Lower bounds from smaller clusters, for charges (+3, −1, −1, −1, −1) of masses (10, 10, 2, 2, 1)

Five point charges move in continuous three-dimensional space, with H = Σ pᵢ²/2mᵢ + Σᵢ<ⱼ qᵢqⱼ/rᵢⱼ and ħ = 1. Particles 1 to 5 have charges +3, −1, −1, −1, −1 and masses 10, 10, 2, 2, 1. E is the bottom of the spectrum, at zero total momentum, with identical particles symmetric in space. Labels such as 12 name groups of particles. Bound E by splitting H.

Bounds are rounded outwards (lower ones down, upper ones up). Gaps, and percentages of them, come from the printed numbers.

If H is split into pieces, E is at least the sum of their ground energies. An attraction −g/r with kinetic energy νk²/2, where the momentum k is conjugate to the separation, has the ground energy −g²/(2ν). An isolated pair has ν = 1/mᵢ + 1/mⱼ:
attracting pairs | g | ν | energy alone
12 | 3 | 0.2 | −22.5
13, 14 | 3 | 0.6 | −7.5
15 | 3 | 1.1 | −45/11

Drop the repulsions (23, 24, 25, 34, 35, 45) and divide each particle's kinetic energy equally among its attractions. Rounded down, the pairs get ν₁₂ = 0.125; ν₁₃ = ν₁₄ = 0.525; ν₁₅ = 1.025, so E ≥ −½[9/0.125 + 2 × 9/0.525 + 9/1.025] ≥ −57.534. Better, particle 1 gives all to 12. Then ν₁₂ = 0.2; ν₁₃ = ν₁₄ = 0.5; ν₁₅ = 1, and E ≥ −½[9/0.2 + 2 × 9/0.5 + 9/1] = −45.000.

At zero total momentum p₁ can be eliminated, and any combination Σcₙpₙ with cⱼ − cᵢ = 1 (and c₁ = 0) is conjugate to the separation of i and j. A semidefinite program picks
k₁₂ = p₂ + 0.369p₃ + 0.369p₄ + 0.41p₅, ν₁₂ = 0.1973
k₁₃ = 0.044p₂ + p₃ + 0.064p₄ + 0.077p₅, ν₁₃ = 0.569
k₁₄ = 0.044p₂ + 0.064p₃ + p₄ + 0.077p₅, ν₁₄ = 0.569
k₁₅ = 0.014p₂ + 0.022p₃ + 0.022p₄ + p₅, ν₁₅ = 1.058
To three decimals, Σνk² is 0.2p₂² + 0.599p₃² + 0.599p₄² + 1.098p₅² + 0.2p₂·p₃ + 0.2p₂·p₄ + 0.199p₂·p₅ + 0.2p₃·p₄ + 0.199p₃·p₅ + 0.199p₄·p₅, and twice the kinetic energy is 0.2p₂² + 0.6p₃² + 0.6p₄² + 1.1p₅² + 0.2p₂·p₃ + 0.2p₂·p₄ + 0.2p₂·p₅ + 0.2p₃·p₄ + 0.2p₃·p₅ + 0.2p₄·p₅. Unrounded, the latter minus the former is positive semidefinite. So E ≥ −½[9/0.1973 + 2 × 9/0.569 + 9/1.058] ≥ −42.879.

A triple can also keep part of a repulsion. Each takes a positive part of the kinetic form, which fixes its three ν (rounded here, with their shares of the isolated values; the rest of each is spent in triples that lack that pair). Its energy is at least inf (hφ)/φ for its Hamiltonian h and any φ > 0 (Barta). Here log φ is a polynomial of 255 terms in compactified distances, and Bernstein expansions verify the infimum. With optimized shares:
123 (and likewise 124): potential −1.275/r₁₂ − 1.29/r₁₃ + 1/r₂₃, with ν₁₂ = 0.08478 (42%), ν₁₃ = 0.16318 (27%), ν₂₃ = 0.13300 (22%). Its pair 12 alone would have −9.587, and the triple is above −10.0403.
125: potential −0.45/r₁₂ − 1.02/r₁₅ + 1/r₂₅, with ν₁₂ = 0.03021 (15%), ν₁₅ = 0.15520 (14%), ν₂₅ = 0.07721 (7.0%). Its pair 12 alone would have −3.352, and the triple is above −3.3788.
134: potential −1.11/r₁₃ − 1.11/r₁₄ + 1/r₃₄, with ν₁₃ = 0.2546 (42%), ν₁₄ = 0.2546 (42%), ν₃₄ = 0.3718 (37%). Its pair 13 alone would have −2.420, and the triple is above −2.6952.
135 (and likewise 145): potential −0.6/r₁₃ − 0.99/r₁₅ + 1/r₃₅, with ν₁₃ = 0.1715 (29%), ν₁₅ = 0.4669 (42%), ν₃₅ = 0.5122 (34%). Its pair 13 alone would have −1.050, and the triple is above −1.0542.
So E ≥ −2 × 10.0403 − 3.3788 − 2.6952 − 2 × 1.0542 ≥ −28.263.

From above, 300 correlated Gaussians give E ≤ −27.907, in ball arithmetic. Relative to that energy:
pieces | E ≥ | gap | seconds
pairs, equal shares | −57.534 | 106% | –
pairs, tuned shares | −45.000 | 61% | –
pairs, mixed momenta | −42.879 | 54% | 0.03
triples | −28.263 | 1.3% | 75
Thus −28.263 ≤ E ≤ −27.907, from the row for triples. Triples close 98% of the gap that pairs leave.

The rest is uncertified. The triples' own trial energies add up to −28.158, so up to about 29% of their gap comes from bounding them, and the rest from the splitting. With the repulsions dropped, the best triples would give about −42.7. In the Gaussian state the repulsion is 5.96 (23, 24), 0.0155 (25), 1.78 (34) and 0.0310 (35, 45), or 52% of the pairs' gap of 14.972. Each triple's mean in that state exceeds its bound. The last column is the loss, relative to |E|, of the best splitting without that triple and its copies.
triple | mean | excess, over all copies | loss without it
123 (×2) | −9.9552 | 0.1702 | 26%
125 | −3.3439 | 0.0349 | 4.1%
134 | −2.6153 | 0.0799 | 6.9%
135 (×2) | −1.0188 | 0.0708 | 6.5%

The relaxations' optimal ⟨1/r⟩, beside the Gaussian state's:
pairs | coupling | pairs' optimum | triples' optimum | Gaussians
12 | −3 | 15.2 | 15 | 14.9
13, 14 | −3 | 5.27 | 3.1 | 3.16
15 | −3 | 2.84 | 0.19 | 0.0155
23, 24 | +1 | dropped | 2.8 | 2.98
25 | +1 | dropped | 0.14 | 0.0155
34 | +1 | dropped | 1.5 | 1.78
35, 45 | +1 | dropped | not resolved | 0.0155